Temple and Schur bounds for Ni₄Cr as a strip of 3 edge-sharing triangles

Sites 1, 2, 4, 5 are Ni²⁺ (s = 1); site 3 is Cr³⁺ (s = 3/2). H = Σ J Sᵢ·Sⱼ over 7 bonds (model values, cm⁻¹):
J = 16 on 3–5
J = 12 on 1–3, 2–3, 3–4
J = −8 on 2–4, 4–5
J = −6 on 1–2
Bound E(S), the lowest energy of total spin S, and find the ground state's spin.

Bounds are rounded outwards (lower ones down, upper ones up), and the squared elements w and the terms of Schur's sum are rounded up. Errors and differences come from the printed numbers.

With S(…) summing spins, H is H₀ = −8 S(2,5)·S₄ + 12 S(1,2,4,5)·S₃ plus V = −6 S₁·S₂ + 4 S₃·S₅. If S(2,5), S(2,4,5) and S(1,2,4,5) have spins a, b and c, H₀ has Kambe's levels ε = 4 a(a+1) − 4 b(b+1) − 6 c(c+1) + 6 S(S+1) − 14.5. Piece by piece,
  −6 S₁·S₂ ≥ −6×1×1 = −6
  4 S₃·S₅ ≥ −4×1×(3/2 + 1) = −10
So V ≥ −6 − 10 = −16.

By Weyl, a sector's nth level is at least its nth ε − 16; ρ is this bound for n = 2. Its first Kambe state has ⟨H⟩ = η ≥ E, where each bond of V adds J × projection factors × the dot product of the groups it joins. V's squared elements w to other states follow from 6j symbols, and only nonzero ones are listed. Temple gives E ≥ η − Σw/(ρ − η) if η < ρ. The Schur complement gives E ≥ L if L < ρ and Σ w/(ε − 16 − L) ≤ η − L.

S = 5/2, 16 multiplets: (a, b, c) = (2, 3, 4) at ε = −106, (2, 3, 3) at −58, (1, 2, 3) at −50, (2, 2, 3) at −34, …
  η = −106 − 6×(1/3)×3 + 4×(1/4)×(−15/2) = −119.5, and ρ = −74.
  To (2, 3, 3) at −58: w = 4²×45/448 < 1.608
  To (1, 2, 3) at −50: w = 4²×135/224 < 9.643
  To (2, 2, 3) at −34: w = 4²×45/224 < 3.215
  Temple: E ≥ −119.5 − 14.466/45.5 ≥ −119.818.
  Schur: L = −119.761 works, as 1.608/45.761 + 9.643/53.761 + 3.215/69.761 ≤ 0.0352 + 0.1794 + 0.0461 = 0.2607 ≤ 0.261.

S = 3/2, 18 multiplets: (a, b, c) = (2, 3, 3) at ε = −88, (1, 2, 3) at −80, (2, 2, 3) at −64, (2, 3, 2) at −52, …
  η = −88 − 6×(1/3)×(−1) + 4×(11/36)×(−6) = −280/3, between −93.33334 and −93.33333, and ρ = −96.
  To (1, 2, 3) at −80: w = (−2×6 + 4)²×1/6 < 10.667
  To (2, 2, 3) at −64: w = (−2×6 − 4)²×1/18 < 14.223
  To (2, 3, 2) at −52: w = 4²×1/9 < 1.7778
  To (1, 2, 2) at −44: w = 4²×7/15 < 7.4667
  To (2, 2, 2) at −28: w = 4²×7/45 < 2.4889
  Temple fails, as η ≥ ρ.
  Schur: L = −98.562 works, as 10.667/2.562 + 14.223/18.562 + 1.7778/30.562 + 7.4667/38.562 + 2.4889/54.562 ≤ 4.16355 + 0.76625 + 0.05818 + 0.19363 + 0.04562 = 5.22723 ≤ 5.22866.

Diagonalization certifies −119.725703 ≤ E(5/2) ≤ −119.725702. Errors from that upper end, relative to η − E ≈ −119.5 + 119.725702 = 0.225702, with Schur and Ritz keeping the lowest Kambe states exactly:
  Weyl: ≥ −122 (1008%)
  Temple: ≥ −119.818 (41%)
  1 state: ≥ −119.761 (16%), ≤ −119.5 (100%)
  2 states: ≥ −119.760 (15%), ≤ −119.527 (88%)
  3 states: ≥ −119.7296 (1.7%), ≤ −119.685 (18%)
  5 states: ≥ −119.72582 (0.052%), ≤ −119.7246 (0.49%)
  9 states: ≥ −119.725704 (<0.01%), ≤ −119.725692 (<0.01%)
Second-order perturbation theory, −119.5 − 1.608/48 − 9.643/56 − 3.215/72 ≈ −119.750, is too low by 11% of η − E.

For other spins Weyl gives E(1/2) ≥ −86 from (2, 3, 2), E(7/2) ≥ −80 from (2, 3, 4), E(9/2) ≥ −26 from (2, 3, 4), and no less for the rest. So S = 5/2 is lowest, by between −98.562 + 119.725702 = 21.163702 and −93.33333 + 119.725703 = 26.392373 cm⁻¹.